Raising a lower bound with cutting planes, one fixed square at a time: two As–N π bonds of AsN at 2.10 Å

AsN, with its nuclei 2.10 Å apart along z. We keep 4 electrons in 4 localized RHF/def2-TZVP orbitals, and freeze the other 36. Filled in the mean field: 1 = πx(As–N), 2 = πy(As–N). Empty: 3 = πx*(As–N), 4 = πy*(As–N).

Let a_p and b_p remove an up and a down electron from orbital p, and E_pq = a_p†a_q + b_p†b_q. Then H = Σ h_pq E_pq + ½ Σ (pq|rs) (E_pq E_rs − δ_qr E_ps) is defined by these rounded integrals, with h_pq = h_qp and (pq|rs) = (qp|rs) = (rs|pq). Any others are set to zero. That can drop small repulsion integrals, apart from their mean field, which we add to h. With that and the rounding, this H is only a model of the active space. Energies are in millihartree.
h11 = −1392, h22 = −1392, h33 = −1309, h44 = −1309, h13 = 197, h24 = 197
(11|11) = 372, (11|22) = 343, (11|33) = 381, (11|44) = 352, (22|22) = 372, (22|33) = 352, (22|44) = 381, (33|33) = 404, (33|44) = 370, (44|44) = 404
(12|12) = 14, (13|13) = 148, (14|14) = 13, (23|23) = 13, (24|24) = 148, (34|34) = 17
(11|13) = −70, (11|24) = −65, (22|13) = −65, (22|24) = −70, (33|13) = −81, (33|24) = −74, (44|13) = −74, (44|24) = −81
(12|14) = −3, (12|23) = −3, (12|34) = 14, (13|24) = 123, (14|23) = 13, (14|34) = −4, (23|34) = −4

E₀ is the lowest energy of this finite-basis H for N↑ = 2 up and N↓ = 2 down electrons. Write u_p = a_p†a_p and d_p = b_p†b_p for the occupations. ⟨H⟩ is linear in the moments, the expectation values of normal-ordered products, which make up the reduced density matrices (RDMs). As H is real, we can take the state to be real, so that a product and its adjoint have the same moment. We also average every state over exchanging up and down, so that ⟨d1⟩ = ⟨u1⟩ and so on. Minimizing ⟨H⟩ over all values of the moments that meet a chosen set of necessary conditions is a semidefinite program, and gives a lower bound (the variational 2-RDM method, or bootstrap).

The N-representability conditions that we impose are:
- Sum rules: ⟨(N↑ − 2)X⟩ = ⟨(N↓ − 2)X⟩ = 0, where X is 1, a_p†a_q or b_p†b_q.
- The square O†O has ⟨O†O⟩ ≥ 0 for every real combination O of the operators in a chosen basis, so that their moment matrix ⟨A†B⟩ is positive semidefinite. It has a block for each way of changing N↑ and N↓, up to exchanging them: a†a (with b†b and 1), a†b, aa, ba, a†a†, a†b†, a and a†. Complete blocks give the P (pair), Q (hole pair) and G (particle–hole) conditions.

For a cubic operator O, the three-body terms cancel in the anticommutator {O†, O} = O†O + OO†, which we take as its square. So ⟨{O†, O}⟩ ≥ 0 is one more condition on the same moments (Erdahl). Cubic operators in the basis get blocks of their own, with entries ⟨{A†, B}⟩. The blocks are a†aa (with b†ba) and b†aa, which if complete give the T2 condition, and aaa and baa, which give T1.

This H is small enough to diagonalize, so we do that first. To make a trial state, we take the main kets of the exact lowest state, and optimize and round their amplitudes. This trial state, which we don't normalize, gives an upper bound. In its kets, pq creates the singlet pair a_p†b_q† + a_q†b_p†, and pp creates a_p†b_p†.
ψ = 100|11 22⟩ − 39|11 44⟩ − 39|22 33⟩ + 24|33 44⟩ + 18|12 34⟩ − 4|11 33⟩ − 4|22 44⟩ − |11 24⟩ − |13 22⟩ + |13 24⟩
Its energy is U ≈ −3640.037, and its correlation energy, counted from its first ket, is 160. The orbitals hold 1.63, 1.63, 0.37 and 0.37 electrons. By the gap we mean U minus the lower bound, and by a gain or loss a rise or fall of the lower bound. We also use E₀ to judge our progress and decide when to stop.

We start with every linear and quadratic operator in the basis. The bound is then −3646.89.

Instead of enlarging the basis, we now add cutting planes: single conditions ⟨{O†, O}⟩ ≥ 0, in which O has up to 6 terms with fixed coefficients. The most violated cut on a few operators is the lowest eigenvector of their moment matrix at the minimizer. We also try 1 − θ times that matrix plus θ times the trial state's, which favours an O that nearly annihilates ψ. The eigenvectors are scaled and rounded to integers.

If the square averages to −v at the minimizer and to s in ψ, then moving the minimizer a fraction v/(v + s) of the way to ψ satisfies the cut. So its gain has the ceiling gap × v/(v + s). At each step we search the cubic operators for small sets that give a violated cut, and shortlist up to ten by cheap estimates that use ψ. We make their cuts for θ = 0, 0.5, 0.8 and 0.95, and discard any that the minimizer satisfies. We try the rest by solving again, and keep the best. Those that we show or work through are picked afterwards: the winner, and a random sample that favours cuts from the same set. Choices are made before rounding, and ties or very near ties are broken arbitrarily. Gains, losses and computed bounds follow from the rounded gaps, so a very small gain or loss shows as zero. Moments, matrix entries, weights and other diagnostics are each rounded from unrounded values, so they can disagree in the last digits, or show as zero when small. Numbers are computed in floating point unless they are called proved. Proved bounds are rounded outwards, and the windows between them come from the printed numbers, as do percentages. By the minimizer we mean the optimal moments, taken near their analytic centre if they aren't unique.

The dual solution is a certificate: it writes ⟨H⟩ as the bound plus nonnegative terms, such as weighted squares. A term's slack is its value in ψ, so the slacks add up to the gap and show where the bound, or ψ, falls short. In a tight certificate, an operator's square can therefore have a large weight only if the operator nearly annihilates ψ. A certificate's split into squares isn't unique, so squares that we quote in different places can come from different splits.

Step 1. The gap is 6.85. We try 22 cuts, and show 6.
Terms with most slack, taking at most one from each block: the square of a1†a3 + a2†a4 + b1†b3 + b2†b4 + … with weight 97 has 2.0.
The minimizer has ⟨a1†b4†b2a3⟩ = 0.06 (−0.01 in ψ; coefficient 492 in ⟨H⟩, counting every term with this moment) and ⟨a1†b3†b2a4⟩ = −0.019 (0.001 in ψ; coefficient 52 in ⟨H⟩). For A = b4†a4a3, B = b1†a4a2, C = b2†a3a2 and D = b2†a4a1,
⟨{A†, A}⟩ = ⟨u4⟩ + ⟨u3u4⟩ − ⟨u3d4⟩ − ⟨u4d4⟩ = 0
⟨{A†, B}⟩ = −⟨a1†b3†b2a4⟩ = 0.019, ⟨{B†, B}⟩ = ⟨u1⟩ − ⟨u1d2⟩ − ⟨u1d4⟩ + ⟨u2u4⟩ = 0
⟨{A†, C}⟩ = ⟨a2†b4†b2a4⟩ = 0.019, ⟨{B†, C}⟩ = −⟨a1†b3†b4a2⟩ = 0.027, ⟨{C†, C}⟩ = ⟨u2⟩ + ⟨u2u3⟩ − ⟨u2d2⟩ − ⟨u2d3⟩ = 0.054
⟨{A†, D}⟩ = −⟨a1†b4†b2a3⟩ = −0.056, ⟨{B†, D}⟩ = −⟨a1†b1†b2a2⟩ = −0.035, ⟨{C†, D}⟩ = ⟨a1†a4†a3a2⟩ = −0.114, ⟨{D†, D}⟩ = ⟨u2⟩ + ⟨u1u4⟩ − ⟨u1d2⟩ − ⟨u2d4⟩ = 0.20
In ψ, these entries are 0.0002; −0.0005, 0.002; −0.0022, 0.0091, 0.039; 0.0052, −0.021, −0.089, 0.204.
θ | O | ⟨{O†, O}⟩ | in ψ | ceiling | gain
0 | 4A − 3B + 3C + 2D | −1.0 | 0.25 | 5.5 | 1.56
0.5 | 2B − 2C − 2A − D | −0.34 | 0.031 | 6.3 | 2.01
0.8 | 4B − 3C − 3A − D | −0.82 | 0.008 | 6.8 | 1.95
0.95 | 6B − 4C − 4A − D | −1.5 | <0.01 | 6.9 | 1.71
0.5 | 4 b1†b4a2 + 3 b1†b2a4 + 2 b1†b3a1 + 2 b3†b4a4 | −1.0 | 0.21 | 5.7 | 1.57
0.95 | 6 b4†a3a1 − 4 b1†a2a1 − 4 b3†a3a2 − b3†a4a1 | −1.5 | <0.01 | 6.9 | 1.71
We keep the square of 2 b1†a4a2 − 2 b2†a3a2 − 2 b4†a4a3 − b2†a4a1. To see why b2†a3a2 and b2†a4a1 go together, note that (b2†a3a2)†|12 34⟩ = (b2†a4a1)†|22 33⟩ and (b2†a3a2)†|13 24⟩ = −(b2†a4a1)†|22 33⟩. In ψ, |12 34⟩, |13 24⟩ and |22 33⟩ have amplitudes 18, 1 and −39, so they cancel in the adjoint of b2†a3a2 + 0.44 b2†a4a1. Its square averages to 0.00002 in ψ, against 0.039 for b2†a3a2 alone.

Step 2. The gap is 4.84. We try 20 cuts, and show 6.
Slack in each block or other part of the certificate, leaving out any that rounds to zero: a†a 2.39, a†b 0.10, aa 0.24, ba 0.97, a†a† 0.25, a†b† 0.68, cuts 0.21.
Terms with most slack: the square of a1†a3 + b1†b3 + 0.9 a2†a4 + 0.9 b2†b4 + … with weight 110 has 1.6; the square of b4a4 − 0.41 b3a3 + 0.37 b2a2 − 0.12 b1a1 + … with weight 43 has 0.41.
The minimizer has ⟨a2†b3†b2a3⟩ = −0.021 (0.002 in ψ; coefficient 26 in ⟨H⟩) and ⟨u2u3⟩ = 0.136 (0.122 in ψ). For A = a2†a3a1, B = b1†b4a1, C = b2†b3a1, D = b1†b3a2 and F = b4†b3a3,
⟨{A†, A}⟩ = ⟨u2⟩ − ⟨u1u2⟩ + ⟨u1u3⟩ − ⟨u2u3⟩ = 0.022
⟨{A†, B}⟩ = ⟨a1†b3†b2a4⟩ = −0.0094, ⟨{B†, B}⟩ = ⟨u1⟩ − ⟨u1u4⟩ − ⟨u1d1⟩ + ⟨u1d4⟩ = 0.022
⟨{A†, C}⟩ = ⟨a2†b3†b2a3⟩ = −0.021, ⟨{B†, C}⟩ = −⟨a1†a3†a4a2⟩ = 0.0108, ⟨{C†, C}⟩ = ⟨u2⟩ − ⟨u1d2⟩ + ⟨u1d3⟩ − ⟨u2u3⟩ = 0.000
⟨{A†, D}⟩ = 0, ⟨{B†, D}⟩ = ⟨a1†b4†b3a2⟩ = −0.080, ⟨{C†, D}⟩ = −⟨a1†b1†b2a2⟩ = −0.032, ⟨{D†, D}⟩ = ⟨u1⟩ − ⟨u1u3⟩ − ⟨u1d2⟩ + ⟨u2d3⟩ = 0.205
⟨{A†, F}⟩ = −⟨a1†b4†b3a2⟩ = 0.080, ⟨{B†, F}⟩ = 0, ⟨{C†, F}⟩ = −⟨a1†b4†b2a3⟩ = −0.024, ⟨{D†, F}⟩ = −⟨a1†b3†b2a4⟩ = 0.009, ⟨{F†, F}⟩ = ⟨u4⟩ − ⟨u3u4⟩ + ⟨u3d3⟩ − ⟨u3d4⟩ = 0.21
In ψ, these entries are 0.0457; 0.0005, 0.0437; 0.0024, 0.0097, 0.0024; 0, −0.0943, −0.021, 0.2047; 0.0943, 0, 0.0052, −0.0005, 0.207.
θ | O | ⟨{O†, O}⟩ | in ψ | ceiling | gain
0 | 3A + 2B + 2C + D − F | −0.43 | 0.073 | 4.1 | 0.26
0.8 | 5A + 5B + 5C + 3D − 2F | −1.8 | 0.15 | 4.5 | 0.21
0.95 | 12C + 10B + 6D + 2A − F | −3.0 | 0.10 | 4.7 | 0.18
0 | 3 a3†a4a2 − 2 b3†b2a4 − 2 b4†b1a4 + b1†b2a2 − b4†b2a3 | −0.43 | 0.073 | 4.1 | 0.26
0.95 | 11 b3†a3a1 − 7 b2†a2a1 − 5 b4†a3a2 | −2.6 | 0.02 | 4.8 | 0.17
0.5 | 3 b2a3a1 + 2 b3a2a1 + b1a4a1 | −0.24 | 0.039 | 4.2 | 0.26
We keep the square of 3 a2†a3a1 + 2 b1†b4a1 + 2 b2†b3a1 + b1†b3a2 − b4†b3a3. Note that a2†a3a1|12 34⟩ = −b4†b3a3|22 33⟩. These kets have amplitudes 18 and −39 in ψ, so they cancel in a2†a3a1 − 0.46 b4†b3a3. Its square averages to 0.0026 in ψ, against 0.046 for a2†a3a1 alone.

Step 3. The gap is 4.58. We try 22 cuts, and show 9.
The minimizer has ⟨u1u4⟩ = 0.138 (0.122 in ψ) and ⟨u1d2⟩ = 0.724 (0.713 in ψ). For A = b1†b4a2, B = b1†b3a1 and C = b1†b2a4,
⟨{A†, A}⟩ = ⟨u1⟩ − ⟨u1u4⟩ − ⟨u1d2⟩ + ⟨u2d4⟩ = −0.0006
⟨{A†, B}⟩ = ⟨a1†b3†b4a2⟩ = −0.0226, ⟨{B†, B}⟩ = ⟨u1⟩ − ⟨u1u3⟩ − ⟨u1d1⟩ + ⟨u1d3⟩ = 0.072
⟨{A†, C}⟩ = ⟨a2†b4†b2a4⟩ = 0.011, ⟨{B†, C}⟩ = ⟨a1†b3†b2a4⟩ = 0.004, ⟨{C†, C}⟩ = ⟨u1⟩ − ⟨u1u2⟩ − ⟨u1d4⟩ + ⟨u2d4⟩ = 0.07
In ψ, these entries are 0.00235; −0.00914, 0.0391; −0.00222, 0.0005, 0.041.
θ | O | ⟨{O†, O}⟩ | in ψ | ceiling | gain
0 | 6A + 2B − C | −0.35 | 0.087 | 3.7 | 0.16
0.5 | 7A + 2B − C | −0.47 | 0.086 | 3.9 | 0.17
0.8 | 4A + B | −0.12 | 0.004 | 4.4 | 0.10
0.95 | 20A + 5B + C | −2.4 | 0.05 | 4.5 | 0.06
0.5 | 3 a2†a3a1 − 3 b1†b4a1 − 2 b2†b4a2 + 2 b2†b1a3 + u1a4 − d1a4 | −0.45 | 0.14 | 3.5 | 0.15
0 | 3 b3†b2a4 + b3†b1a3 | −0.072 | 0.0054 | 4.3 | 0.09
0.8 | 4 b3†a4a2 − 3 b2†a2a1 − b4†a4a1 | −0.27 | 0.002 | 4.5 | 0.09
0 | 2 b3a3a1 + 2 b2a4a3 + b4a3a2 | −0.10 | 0.016 | 3.9 | 0.16
0.5 | 3 b4a4a2 + b3a4a1 | −0.069 | 0.0034 | 4.4 | 0.10
We keep the square of 7 b1†b4a2 + 2 b1†b3a1 − b1†b2a4.

Step 4. The gap is 4.41. We try 25 cuts, and show 8.
The minimizer has ⟨u1d1⟩ = 0.796 (0.775 in ψ) and ⟨u1u3⟩ = 0.007 (0.023 in ψ). For A = b1†a2a1, B = b4†a3a1 and C = b3†a3a2,
⟨{A†, A}⟩ = ⟨u1⟩ + ⟨u1u2⟩ − ⟨u1d1⟩ − ⟨u1d2⟩ = −0.004
⟨{A†, B}⟩ = −⟨a1†b3†b2a4⟩ = −0.0055, ⟨{B†, B}⟩ = ⟨u4⟩ + ⟨u1u3⟩ − ⟨u1d4⟩ − ⟨u3d4⟩ = 0.000
⟨{A†, C}⟩ = ⟨a1†b3†b1a3⟩ = 0.012, ⟨{B†, C}⟩ = −⟨a1†b3†b4a2⟩ = 0.019, ⟨{C†, C}⟩ = ⟨u3⟩ + ⟨u2u3⟩ − ⟨u2d3⟩ − ⟨u3d3⟩ = 0.06
In ψ, these entries are 0.0002; −0.00054, 0.00215; −0.0022, 0.0091, 0.039.
θ | O | ⟨{O†, O}⟩ | in ψ | ceiling | gain
0 | 2A + 2B − C | −0.12 | 0.016 | 3.9 | 0.11
0.5 | 3A + 3B − C | −0.26 | 0.009 | 4.3 | 0.10
0.95 | 5B + 4A − C | −0.51 | 0.001 | 4.4 | 0.08
0.5 | 3 b4†b1a3 − u1a2 − a4†a3a1 − b1†b2a1 + d1a2 − b3†b2a3 | −0.23 | 0.069 | 3.4 | 0.32
0 | 2 a2†a3a1 − 2 b1†b4a1 + u1a4 − d1a4 − b2†b4a2 + b2†b1a3 | −0.22 | 0.15 | 2.62 | 0.12
0.8 | 4 b1†a4a2 + 2 b4†a4a3 + b1†a3a1 | −0.16 | 0.002 | 4.4 | 0.22
0 | b4a2a1 − b1a3a1 − b1a4a2 | −0.030 | 0.030 | 2.21 | 0.16
0.5 | 3 b4a4a2 − 3 b1a4a3 + b3a4a1 | −0.26 | 0.009 | 4.3 | 0.10
We keep the square of 3 b4†b1a3 − u1a2 − a4†a3a1 − b1†b2a1 + d1a2 − b3†b2a3. Note that d1a2|11 22⟩ = u1a2|11 22⟩. So this ket of ψ is annihilated by d1a2 − u1a2. Its square averages to 0.083 in ψ, against 0.82 for d1a2 alone.

Step 5. The gap is 4.09. We try 27 cuts, and show 8.
The minimizer has ⟨u3d4⟩ = 0.058 (0.080 in ψ) and ⟨u2⟩ = 0.830 (0.817 in ψ). For A = b3a3a1, B = b3a4a2 and C = b4a3a2,
⟨{A†, A}⟩ = 1 − ⟨u1⟩ − 2⟨u3⟩ + ⟨u1u3⟩ + ⟨u1d3⟩ + ⟨u3d3⟩ = 0.002
⟨{A†, B}⟩ = ⟨a1†a3†a4a2⟩ = −0.0130, ⟨{B†, B}⟩ = 1 − ⟨u2⟩ − ⟨u3⟩ − ⟨u4⟩ + ⟨u2u4⟩ + ⟨u2d3⟩ + ⟨u3d4⟩ = 0.024
⟨{A†, C}⟩ = ⟨a1†b3†b4a2⟩ = −0.009, ⟨{B†, C}⟩ = ⟨a3†b4†b3a4⟩ = 0.041, ⟨{C†, C}⟩ = 1 − ⟨u2⟩ − ⟨u3⟩ − ⟨u4⟩ + ⟨u2u3⟩ + ⟨u2d4⟩ + ⟨u3d4⟩ = 0.0554
In ψ, these entries are 0.0022; −0.0097, 0.0435; −0.0091, 0.0411, 0.039.
θ | O | ⟨{O†, O}⟩ | in ψ | ceiling | gain
0 | 2A + 2B − C | −0.073 | 0.016 | 3.4 | 0.10
0.5 | 3A + 3B − 2C | −0.16 | 0.009 | 3.9 | 0.05
0.8 | 4A + 3B − 2C | −0.19 | 0.002 | 4.0 | 0.03
0.95 | 5A + 4B − 3C | −0.30 | 0.001 | 4.1 | 0.03
0 | 3 b1†a3a1 + 3 b1†a4a2 + 3 b3†a3a1 + 2 b2†a3a2 + 2 b4†a4a1 | −0.38 | 0.066 | 3.5 | 0.17
0.5 | 3 b2†a3a1 + 3 b2†a4a2 + 2 b1†a4a1 | −0.15 | 0.009 | 3.9 | 0.04
0.5 | 3 b1a3a1 + 3 b1a4a2 − 2 b2a4a1 − 2 b4a3a2 + 2 b3a4a2 | −0.30 | 0.008 | 4.0 | 0.12
0.8 | 4 b2a4a2 + 3 b2a3a1 − 2 b1a3a2 | −0.18 | 0.002 | 4.0 | 0.03
We keep the square of 3 b1†a3a1 + 3 b1†a4a2 + 3 b3†a3a1 + 2 b2†a3a2 + 2 b4†a4a1.

Step 6. The gap is 3.92. We try 29 cuts, and show 6.
The minimizer has ⟨a1†a4†a3a2⟩ = −0.118 (−0.089 in ψ; coefficient −436 in ⟨H⟩). For A = b4†b3a1, B = b1†b2a1, C = b2†b1a1 and D = b3†b4a1,
⟨{A†, A}⟩ = ⟨u4⟩ + ⟨u1d3⟩ − ⟨u1d4⟩ − ⟨u3u4⟩ = 0.0513
⟨{A†, B}⟩ = ⟨a1†a3†a4a2⟩ = −0.013, ⟨{B†, B}⟩ = ⟨u1⟩ − ⟨u1u2⟩ − ⟨u1d1⟩ + ⟨u1d2⟩ = 0.078
⟨{A†, C}⟩ = ⟨a1†a4†a3a2⟩ = −0.118, ⟨{B†, C}⟩ = 0, ⟨{C†, C}⟩ = ⟨u2⟩ − ⟨u1u2⟩ + ⟨u1d1⟩ − ⟨u1d2⟩ = 0.220
⟨{A†, D}⟩ = 0, ⟨{B†, D}⟩ = ⟨a1†a4†a3a2⟩ = −0.118, ⟨{C†, D}⟩ = ⟨a1†a3†a4a2⟩ = −0.013, ⟨{D†, D}⟩ = ⟨u3⟩ − ⟨u1d3⟩ + ⟨u1d4⟩ − ⟨u3u4⟩ = 0.25
In ψ, these entries are 0.0411; −0.0097, 0.0824; −0.0892, 0, 0.2066; 0, −0.089, −0.0097, 0.248.
θ | O | ⟨{O†, O}⟩ | in ψ | ceiling | gain
0 | 4A + 2B + 2C + D | −0.36 | 0.084 | 3.2 | 0.07
0.5 | 6A + 3C + 2B + D | −0.72 | 0.058 | 3.6 | 0.06
0.8 | 9A + 4C + 2B + D | −1.3 | 0.01 | 3.9 | 0.04
0 | 2 b1†a4a2 + b1†a3a1 | −0.028 | 0.013 | 2.68 | 0.04
0.95 | b2a3a1 + b4a3a1 − b3a4a1 − b1a3a2 + b1a4a3 | −0.065 | 0.0002 | 3.9 | 0.04
0.8 | 9 b3a4a1 + 4 b3a3a2 | −0.79 | 0.003 | 3.9 | 0.02
We keep the square of 4 b4†b3a1 + 2 b1†b2a1 + 2 b2†b1a1 + b3†b4a1. Note that b4†b3a1|12 34⟩ = b2†b1a1|11 44⟩ and b4†b3a1|13 24⟩ = −b2†b1a1|11 44⟩. In ψ, |12 34⟩, |13 24⟩ and |11 44⟩ have amplitudes 18, 1 and −39, so they cancel in b4†b3a1 + 0.44 b2†b1a1. Its square averages to 0.0026 in ψ, against 0.041 for b4†b3a1 alone.

Step 7. The gap is 3.85. We try 21 cuts, and show 7.
The minimizer has ⟨a1†b2†b1a4⟩ = 0.009 (−0.001 in ψ; coefficient −12 in ⟨H⟩) and ⟨u2d2⟩ = 0.789 (0.775 in ψ). For A = b2†a4a2, B = b1†a2a1, C = b1†a3a2 and D = b1†a4a3,
⟨{A†, A}⟩ = ⟨u2⟩ + ⟨u2u4⟩ − ⟨u2d2⟩ − ⟨u2d4⟩ = 0.026
⟨{A†, B}⟩ = ⟨a1†b2†b1a4⟩ = 0.0093, ⟨{B†, B}⟩ = ⟨u1⟩ + ⟨u1u2⟩ − ⟨u1d1⟩ − ⟨u1d2⟩ = 0.0016
⟨{A†, C}⟩ = −⟨a1†b4†b3a2⟩ = 0.081, ⟨{B†, C}⟩ = ⟨d1a1†a3⟩ − ⟨u2a1†a3⟩ = 0.003, ⟨{C†, C}⟩ = ⟨u1⟩ − ⟨u1d2⟩ − ⟨u1d3⟩ + ⟨u2u3⟩ = 0.215
⟨{A†, D}⟩ = −⟨a1†b2†b3a2⟩ = 0.002, ⟨{B†, D}⟩ = ⟨a1†a2†a4a3⟩ = −0.052, ⟨{C†, D}⟩ = ⟨d1a2†a4⟩ − ⟨u3a2†a4⟩ = −0.01, ⟨{D†, D}⟩ = ⟨u1⟩ − ⟨u1d3⟩ − ⟨u1d4⟩ + ⟨u3u4⟩ = 0.69
In ψ, these entries are 0.04354; −0.00121, 0.0002; 0.09434, −0.00269, 0.2045; 0.001, 0.008, −0.004, 0.71.
θ | O | ⟨{O†, O}⟩ | in ψ | ceiling | gain
0 | 9A − 8B − 3C − D | −1.7 | 1.1 | 2.34 | 0.06
0.5 | 17A − 14B − 7C − D | −5.7 | 1.1 | 3.2 | 0.06
0.8 | 7A − 5B − 3C | −0.71 | 0.021 | 3.7 | 0.04
0.95 | 11A − 8B − 5C | −1.7 | 0.01 | 3.8 | 0.04
0 | 11 b1†b4a1 + 4 b1†b3a2 + 2 u1a2 − 2 d1a2 − b3†b2a1 | −1.1 | 1.6 | 1.57 | 0.05
0.5 | 5 b2†a4a2 − 4 b1†a2a1 − 2 b1†a3a2 | −0.40 | 0.028 | 3.6 | 0.05
0.8 | 7 b2a3a1 + 5 b1a4a3 + 3 b1a4a1 | −0.71 | 0.021 | 3.7 | 0.04
We keep the square of 9 b2†a4a2 − 8 b1†a2a1 − 3 b1†a3a2 − b1†a4a3. Note that b2†a4a2|12 34⟩ = −b1†a3a2|22 33⟩. These kets have amplitudes 18 and −39 in ψ, so they cancel in b2†a4a2 − 0.46 b1†a3a2. Its square averages to 0.00001 in ψ, against 0.044 for b2†a4a2 alone.

Step 8. The gap is 3.79. We try 24 cuts, and show 7.
The minimizer has ⟨u2d4⟩ = 0.034 (0.021 in ψ) and ⟨u4⟩ = 0.172 (0.183 in ψ). For A = b4†a4a2, B = b3†a4a3 and C = b3†a4a1,
⟨{A†, A}⟩ = ⟨u4⟩ + ⟨u2u4⟩ − ⟨u2d4⟩ − ⟨u4d4⟩ = 0.020
⟨{A†, B}⟩ = −⟨a2†b3†b4a3⟩ = −0.0044, ⟨{B†, B}⟩ = ⟨u3⟩ + ⟨u3u4⟩ − ⟨u3d3⟩ − ⟨u3d4⟩ = 0.0014
⟨{A†, C}⟩ = −⟨a1†b4†b3a2⟩ = 0.0737, ⟨{B†, C}⟩ = ⟨u4a1†a3⟩ − ⟨d3a1†a3⟩ = 0.0086, ⟨{C†, C}⟩ = ⟨u3⟩ + ⟨u1u4⟩ − ⟨u1d3⟩ − ⟨u3d4⟩ = 0.216
In ψ, these entries are 0.04354; −0.00121, 0.0002; 0.09434, −0.00269, 0.20448.
θ | O | ⟨{O†, O}⟩ | in ψ | ceiling | gain
0 | 3A + 2B − C | −0.13 | 0.027 | 3.1 | 0.06
0.5 | 5A + 4B − 2C | −0.40 | 0.017 | 3.6 | 0.05
0.8 | 7A + 6B − 3C | −0.80 | 0.014 | 3.7 | 0.04
0.95 | 9A + 6B − 4C | −1.1 | 0.01 | 3.8 | 0.04
0 | 3 b1†a3a1 − b2†a4a1 | −0.047 | 0.030 | 2.31 | 0.02
0.5 | 5 b4†a4a2 − 2 b3†a4a1 | −0.11 | 0.020 | 3.2 | 0.03
0 | 3 b4a3a1 − 2 b3a2a1 + b3a3a2 | −0.13 | 0.027 | 3.1 | 0.06
We keep the square of 3 b4†a4a2 + 2 b3†a4a3 − b3†a4a1.

Step 9. The gap is 3.73. We try 22 cuts, and show 8.
The minimizer has ⟨a2†b3†b2a3⟩ = −0.013 (0.002 in ψ; coefficient 26 in ⟨H⟩) and ⟨u3u4⟩ = 0.020 (0.039 in ψ). For A = b2†a4a2, B = b3†a4a3 and C = b1†a3a2,
⟨{A†, A}⟩ = ⟨u2⟩ + ⟨u2u4⟩ − ⟨u2d2⟩ − ⟨u2d4⟩ = 0.0311
⟨{A†, B}⟩ = −⟨a2†b3†b2a3⟩ = 0.0133, ⟨{B†, B}⟩ = ⟨u3⟩ + ⟨u3u4⟩ − ⟨u3d3⟩ − ⟨u3d4⟩ = 0.0002
⟨{A†, C}⟩ = −⟨a1†b4†b3a2⟩ = 0.0816, ⟨{B†, C}⟩ = ⟨a1†b4†b2a3⟩ = 0.0175, ⟨{C†, C}⟩ = ⟨u1⟩ − ⟨u1d2⟩ − ⟨u1d3⟩ + ⟨u2u3⟩ = 0.213
In ψ, these entries are 0.04354; −0.00242, 0.0002; 0.09434, −0.00517, 0.20448.
θ | O | ⟨{O†, O}⟩ | in ψ | ceiling | gain
0 | 3A − 3B − C | −0.13 | 0.045 | 2.77 | 0.02
0.5 | 6B − 5A + 2C | −0.37 | 0.048 | 3.3 | 0.01
0.8 | 7A − 7B − 3C | −0.54 | 0.041 | 3.5 | 0.01
0.95 | 15A − 14B − 7C | −1.8 | 0.05 | 3.6 | 0.01
0.8 | 9 b2†b3a2 − 7 u2a3 + 7 d2a3 + 4 b2†b4a1 + 3 a2†a4a1 + 3 b2†b1a4 | −1.3 | 0.10 | 3.5 | 0.01
0.5 | 5 b2†a2a1 − 5 b3†a3a1 + 2 b4†a3a2 | −0.32 | 0.042 | 3.3 | 0.02
0.5 | 6 b3a2a1 + 5 b2a3a1 + 2 b1a4a1 | −0.37 | 0.048 | 3.3 | 0.01
0.8 | 7 b3a4a2 + 7 b2a4a3 + 3 b4a4a1 | −0.55 | 0.041 | 3.5 | 0.01
We keep the square of 3 b2†a4a2 − 3 b3†a4a3 − b1†a3a2.

With 9 cuts, the bound is −3643.75 and the gap is 3.71. We stop here, because our limited search finds no candidate that gains much, though a wider one might. These are the cuts' weights in the final certificate, and what each is now worth:
step | gain when added | weight now | loss if removed now
1 | 2.01 | 7.5 | 2.00
2 | 0.26 | 0.57 | 0.10
3 | 0.17 | 0.89 | 0.67
4 | 0.32 | 1.8 | 0.32
5 | 0.17 | 0.77 | 0.24
6 | 0.07 | 0.68 | 0.16
7 | 0.06 | 0.059 | 0.07
8 | 0.06 | 0.65 | 0.06
9 | 0.02 | 0.31 | 0.02
Putting the cuts' terms into the basis instead (31 more operators), so that the solver can choose the coefficients, leaves a gap of 3.29.

For comparison, we can always take the most violated cut that we find, with θ = 0. That gives these cuts and gaps: 2 b1†b4a2 + b1†b3a1 + b1†b2a4 + b3†b4a4 → 5.67; 2 b1†b3a1 + 2 b1†b2a4 − b2†b4a1 + b3†b4a4 → 5.43; 2 a3†a4a2 + u2a1 − d2a1 + b2†b1a2 − b3†b4a2 → 4.93; 3 a3†a4a2 − 3 b4†b1a4 + b1†b2a2 − b4†b2a3 → 4.70; 2 u4a3 − 2 b1†b2a4 + 2 d2a3 − 2 d3a3 − u1a3 − d1a3 → 4.58; 4 b2†b3a1 + 4 b2†b1a3 − 2 b1†b4a1 + 2 b3†b4a3 + 2 b4†b3a3 + b1†b2a3 → 4.45; 7 b3†b2a3 − 3 u3a2 + 3 d3a2 + 2 b3†b1a4 − a3†a4a1 → 4.42; 3 b4†b1a3 − a4†a3a1 + b4†b2a4 → 4.33; 6 b2†b4a2 − 3 b1†b3a2 − 2 b3†b4a3 − b1†b2a3 → 4.27. After as many cuts, the search above had 3.71.

Completing every cubic block would leave a gap of 2.230.

The sum-of-squares certificate for the conditions that we chose, rounded to rational numbers and verified in exact arithmetic, proves E₀ ≥ −3643.75.

With the trial state, we have proved −3643.75 ≤ E₀ ≤ −3640.03, a window of 3.72, or 2.3% of ψ's correlation energy. Our earlier diagonalization gave E₀ ≈ −3640.06, so the lower bound is off by 3.69 and the upper by 0.03.